Is there a gap in a four-state chain with the moves 10 ↔ 20, 13 ↔ 23 and 31 ↔ 32?

Each site of an infinite chain has the states |0⟩, |1⟩, |2⟩, |3⟩, and H = Σhᵢ, where hᵢ acts on 2 consecutive sites as P₁ + P₂ + P₃, with orthogonal projectors on
P₁: |10⟩ − |20⟩
P₂: |13⟩ − |23⟩
P₃: 2|31⟩ − |32⟩
Bound Δ, the infimum of the positive spectrum over all finite defects and domain walls between zero-energy states.

All bounds are rounded outwards (lower ones down, upper ones up). The percentage width comes from the printed bounds.

The moves conserve the counts N(1) + N(2) and N(3). Up to period 3, the repeating patterns on which no term acts are 0, 1, 2, 3, 03, 12, 003, 033, 112 and 122.

Upper bounds. H maps a finite defect in such patterns only to other shapes and positions of it, and any positive level among these is at least Δ. A search of thousands of defects for low levels gave these examples:
- …111 000… and …111 2 000… form a closed class, which stays in place. On it 2H = [[1,−1], [−1,1]]. Here there is 1 zero mode, and the next level is 1.
- …333 131 000…, …333 231 000…, …333 132 000… and …333 232 000… form a closed class, which stays in place. On it 10H = [[26,−9,−9,0], [−9,20,0,−9], [−9,0,20,−9], [0,−9,−9,14]]. Here the lowest level is (10 − 3√10)/5 ≤ 0.1027.
- …333 1 000… and …333 2 000… form a closed class, which stays in place. On it 10H = [[13,−9], [−9,7]]. Here the lowest level is (10 − 3√10)/10 ≤ 0.0513168.

On 3 sites, h₁+h₂ splits the strings on which it acts into connected classes:
010 020 (and 15 more with this spectrum): [[1,−1], [−1,1]]/2, eigenvalues 0, 1
131 132 231 232: [[13,−4,−5,0], [−4,7,0,−5], [−5,0,13,−4], [0,−5,−4,7]]/10, eigenvalues 0, 1 (×2), 2
310 320 (and 1 more with this spectrum): [[13,−9], [−9,7]]/10, characteristic polynomial 10x² − 20x + 1, eigenvalues (10 − 3√10)/10, (10 + 3√10)/10

A short certificate, checked exactly, is M = {h₁,h₂} + ΣᵢΣ_P aᵢ(P) Pᵢ ≥ 0, where h = ΣP:
projector | a₁, a₂ | 1 − Σa
P₁, P₂ | 0.01, 0.95 | 0.04
P₃ | 0.95, 0.01 | 0.04
The anticommutators have total weight 1 at distance 1, as in H², and farther terms commute and have products ≥ 0. So the translates of M add up to at most H² − 0.04H, and Δ ≥ 0.04. On each class of connected states on which a term acts, M is
010 020 (and 7 more with this spectrum): [[19,−19], [−19,19]]/40, eigenvalues 0, 19/20
031 032 (and 7 more with this spectrum): [[4,−2], [−2,1]]/500, eigenvalues 0, 1/100
131 132 231 232: [[813,−404,−805,400], [−404,207,400,−205], [−805,400,813,−404], [400,−205,−404,207]]/1000, eigenvalues 0, 1/100 (×2), 101/50
310 320 (and 1 more with this spectrum): [[487,−351], [−351,253]]/200, characteristic polynomial 4000x² − 14800x + 1, eigenvalues 0.0000676, 3.70

Lower bounds. Let εₘ be the least nonzero level of m consecutive terms with open ends. Terms more than 1 apart commute, so their products are ≥ 0, and ‖h‖ ≤ 1. Squaring the block and adding its translates, as Knabe did, then gives Δ ≥ (mεₘ − 1)/(m − 1), which no length below makes positive. More flexibly, a semidefinite program makes Σᵢⱼhᵢhⱼ/(m − |i − j|) − γΣhᵢ/m + Y⊗1 − 1⊗Y ≥ 0 on the block, where Y acts on the excited states of m − 1 terms, within each class of strings that they connect. Over all translates Y cancels and only distant products are missing, so H² ≥ γH and Δ ≥ γ.
m | largest matrix | εₘ ≥ | in the class of | unknowns in Y | γ | seconds
2 | 4 | 0.0513 | 310 | 3 | 0.0513166 | 0.03
3 | 4 | 0.0513 | 0310 | – | not run | 0.01
4 | 8 | 0.0513 | 00310 | – | not run | 0.04
5 | 16 | 0.0513 | 000310 | – | not run | 0.09

What mattered at m = 2. Each version of that inequality is limited by a worst block state (uncertified), whose products at distance 0, 1, … add up to about the best γ, in units of its energy.
version | % of its energy in the leading parts of h | products by distance | γ
Y = 0 | P₃: 50, P₁: 25, P₂: 25 | 1.000, −1.897 | none
full | P₃: 50, P₁: 27, P₂: 23 | 1.0000, −0.9487 | 0.0513166

So 0.0513166 ≤ Δ ≤ 0.0513168, a width of under 0.001% of the upper bound.